Barta bounds for the 1sσ level of He⁺ beside an antiproton at R = 1

An electron in ℝ³ has H = −½Δ − 2/r_A + 1/r_B in atomic units, with A and B fixed 1 apart. With ξ = r_A+r_B and η = r_B−r_A, 1sσ is f(ξ)g(η), where f has no node and g has no node. We enclose its energy E without any integral.

Bounds are rounded outwards (lower ones down, upper ones up). Gaps come from the printed bounds.

For E = −2p², 2r_Ar_B(H−E) acts on fg as the sum of
X = −(ξ²−1)∂² − 2ξ∂ + p²(ξ²−1) − ξ and Y = −(1−η²)∂² + 2η∂ + p²(1−η²) − 3η.
X's lowest eigenvalue α and Y's lowest β grow with p and cancel at 1sσ, so α + β ≥ 0 at some p proves E ≥ −2p². By Barta's inequality they lie within the ranges of Xf/f and Yg/g for positive trial functions.

From below, take p = 0.749, t = (ξ−1)/(ξ+1) in [0,1), and f = (ξ+1)^(−0.332) e^(−0.749ξ)h(t). Then Xf/f has the term (1.498×0.668 − 1)ξ ≥ 0.000664, and the rest is 0.8293 − 0.1102t − [t(1−t)²h″ + (1 − 5.66t + 1.664t²)h′]/h. Put h = exp(∫v dt) with v = 0.021 + 0.008t. That makes the rest
0.8083 − 0.0078t + 0.0269t² − 0.0211t³ − 0.0002t⁴ − (6×10⁻⁵)t⁵,
whose turning and end values are 0.8083 at t = 0, 0.8077 at 0.19, 0.8088 at 0.65 and 0.8060 at 1. Adding the ξ term's 0.000664, α ≥ 0.806.
Put g = exp(∫v dη) with v = 1.279 − 0.271η + 0.121η² − 0.032η³. Then Yg/g = 0.5610 − 3η − 0.5610η² − (1−η²)(1.3648 − 0.4512η + 0.2870η² − 0.1474η³ + 0.0320η⁴ − 0.0077η⁵ + 0.0010η⁶) + 2η(1.279 − 0.271η + 0.121η² − 0.032η³)
= −0.8038 + 0.0092η − 0.0251η² − 0.0618η³ + 0.1910η⁴ − 0.1397η⁵ + 0.0310η⁶ − 0.0077η⁷ + 0.0010η⁸,
whose turning and end values are −0.4060 at η = −1, −0.8059 at −0.23, −0.8031 at 0.15, −0.8056 at 0.62, −0.8049 at 0.87 and −0.8060 at 1. So β ≥ −0.806, α + β ≥ 0, and E ≥ −2(0.749)² ≥ −1.1221. Here and below, coefficients are shown rounded, but each step and value uses the exact ones.

From above, take p = 0.745, and f = (ξ+1)^(−0.329) e^(−0.745ξ)h(t). Then Xf/f has the term (1.49×0.671 − 1)ξ ≤ −0.00021, and the rest is 0.8192 − 0.1082t − [t(1−t)²h″ + (1 − 5.638t + 1.658t²)h′]/h. Put h = exp(∫v dt) with v = 0.021 + 0.006t. That makes the rest
0.7982 − 0.0023t + 0.0116t² − 0.0159t³ − 0.0002t⁴ − (4×10⁻⁵)t⁵,
whose turning and end values are 0.7982 at t = 0, 0.7981 at 0.14, 0.7982 at 0.35 and 0.7914 at 1. Adding the ξ term's −0.00021, α ≤ 0.798.
Put g = exp(∫v dη) with v = 1.301 − 0.332η + 0.197η² − 0.07η³. Then Yg/g = 0.5550 − 3η − 0.5550η² − (1−η²)(1.3606 − 0.4699η + 0.4128η² − 0.3129η³ + 0.0853η⁴ − 0.0276η⁵ + 0.0049η⁶) + 2η(1.301 − 0.332η + 0.197η² − 0.07η³)
= −0.8056 + 0.0719η − 0.2712η² + 0.2371η³ + 0.1875η⁴ − 0.2854η⁵ + 0.0804η⁶ − 0.0276η⁷ + 0.0049η⁸,
whose turning and end values are −0.8000 at η = −1, −0.9668 at −0.74, −0.7999 at 0.18, −0.8040 at 0.53, −0.8007 at 0.83 and −0.8080 at 1. So β ≤ −0.799, α + β ≤ −0.001, and E ≤ −2(0.745)² ≤ −1.1100.

At p = 0.749, α's floor 0.806 becomes 0.74 without the coefficient 0.021 and 0.782 without the coefficient 0.008. At p = 0.749, β's floor −0.806 becomes −3.37 without the coefficient 1.279, −1.19 without the coefficient −0.271, −1.05 without the coefficient 0.121 and −0.830 without the coefficient −0.032.

Tuning p and the polynomials in the two exponents, of the listed degrees in t and η, gives these bounds on E. It starts from a fit to the finite-difference results below. The slack is how far the floors lie under α and β at the true p.
degrees | lower | upper | gap/(−E) | slack under α, β | time
0, 0 | −7.27 | none | – | 0.09, 2 | 5 ms
0, 1 | −1.30 | −0.49 | 72% | 0.09, 0.09 | 30 ms
1, 2 | −1.15 | −1.00 | 13% | 0.006, 0.02 | 80 ms
1, 3 | −1.129 | −1.093 | 3.2% | 0.006, 0.006 | 90 ms
2, 4 | −1.1196 | −1.1122 | 0.66% | 0.0003, 0.002 | 80 ms
3, 6 | −1.11768 | −1.11702 | 0.059% | 3×10⁻⁵, 0.0003 | 0.1 s
4, 8 | −1.117449 | −1.117380 | 0.0062% | 3×10⁻⁶, 3×10⁻⁵ | 0.1 s

Finite differences, uncertified, give E ≈ −1.11742 and α = −β ≈ 0.8047. At degree 4, the best Yg/g touches its floor at −0.23 (weight 0.13), 0.62 (weight 0.63) and 1.00 (weight 0.24), the weights being the Lagrange multipliers of the search for the highest floor. As a distribution these have ⟨η⟩ = 0.60 and ⟨η²⟩ = 0.49, against the true 0.61 and 0.49.